One electron on the bare nuclei of CH₇NSi (SMILES CN[SiH3])

The 10 nuclei of CH₇NSi are fixed by this idealized Z-matrix, in bohr and degrees:
C1
N2 C1 2.75
Si3 N2 3.2 C1 124
H4 C1 2.05 N2 112 Si3 60
H5 C1 2.05 N2 112 Si3 −65
H6 C1 2.05 N2 110 Si3 175
H7 N2 1.9 C1 109 H4 −175
H8 Si3 2.8 N2 108 C1 −175
H9 Si3 2.8 N2 109 C1 −55
H10 Si3 2.8 N2 107 C1 65
One nonrelativistic electron in ℝ³ has H = −½Δ − Σ Zᵢ/rᵢ in atomic units. We enclose the deepest levels of this ion, CH₇NSi³³⁺.

Bounds are rounded outwards (lower ones down, upper ones up). Percentages come from the printed numbers.

Near a nucleus Z, the other 9 attract by Φ + U₁ + U₂ + …, where the multipole Uₗ has the angular mean square (Mₗrˡ)²/(2l+1), so M₁ is the field. Its 1s level should be near e = −Z²/2 − Φ. Distances are shown rounded, but all sums use them unrounded.
Si3: Φ = 6/5.26 + 7/3.2 + 1/5.81 + 1/5.88 + 1/6.96 + 1/4.14 + 3×1/2.8 ≈ 5.128, so e ≈ −103.128. The fields, 0.68 from N2, 0.22 from C1, 0.13 from H8, 0.13 from H9 and 5 more, combine to M₁ = 0.886; M₂ = 0.214 and M₃ = 0.097.

Cutting space into disjoint balls and their exterior, with Neumann conditions, lowers every level. For a nucleus alone in a ball of radius d, the slopes of hydrogen's regular s and p solutions at Zd give floors, in units of Z²: Si (d = 1) has its first two levels above −0.501×196 and −0.127×196; N (d = 0.7) has no level under −0.508×49; C (d = 0.8) has no level under −0.509×36; H (d = 0.6) has no level under −2.557. In N2's ball the others attract by at most Σ Z/(distance − 0.7) ≈ 6/2.05 + 14/2.5 + 2×1/3.30 + 1/3.25 + 1/1.2 + 1/4.16 + 1/4.19 + 1/4.13, which rounds up to 11.0. The exterior's potential is harmonic, so it is lowest on some ball's surface. For each ball, here are that attraction, the floors under its first two levels, and the floor under the potential on its surface.
ball | others | first | second | surface
C1 | 10.0 | −28.4 | – | −17.5
N2 | 11.0 | −35.9 | – | −21.0
Si3 | 7.2 | −105.4 | −32.1 | −21.2
H7 (the worst H) | 12.6 | −15.2 | – | −14.3
So at most one level lies under ρ = −35.9, set by N2's first level, and the ground energy is at least −105.4, against −578 for the united atom. The balls tried give no ρ a full hartree above the 1s levels of C and N, so those aren't enclosed.

With that count, Temple's lower bound lies about σ²/(−35.9 − e) under the energy of a trial function with variance σ². A plain 1s has σ² ≈ M₁²/Z² + 9M₂²/2Z⁴ + 45M₃²/Z⁶. The factor 1 + Σ Uₗ(1/(lZ²) + r/((l+1)Z)), over l ≤ L, cancels those multipoles and gains about 9M₁²/4Z⁴ + 15M₂²/2Z⁶ + 525M₃²/8Z⁸.
Si3: σ² ≈ 0.886²/196 + 0.214²/8537 + 0.097²/167323 ≈ 0.0040, and with every remainder bounded it is at most 0.0041, costing 0.0041/67.2 = 6.1×10⁻⁵. Polarizing gains 4.6×10⁻⁵ + 4.6×10⁻⁸ + 4.2×10⁻¹⁰, and leaves σ² ≤ 5.8×10⁻⁶, 7.6×10⁻⁸, 1.6×10⁻⁸ for L = 1, 2, 3.

Temple's and Ritz's bounds take 90 ms of interval arithmetic. The table has the level's enclosure without polarization, its widths before rounding as L grows, and the best enclosure.
level | near | L=0 | widths at L=1, 2, 3 | best | width/Φ
1 | Si3 | [−103.127880, −103.127819] | 9×10⁻⁸, 1×10⁻⁹, 2×10⁻¹⁰ | [−103.127865714, −103.127865713] | 2×10⁻⁸%

To more digits Si3's e is in [−103.1278197, −103.1278196], so level 1 lies between 4.60×10⁻⁵ and 4.62×10⁻⁵ below it. The balls' −105.4 was 2.2% too low.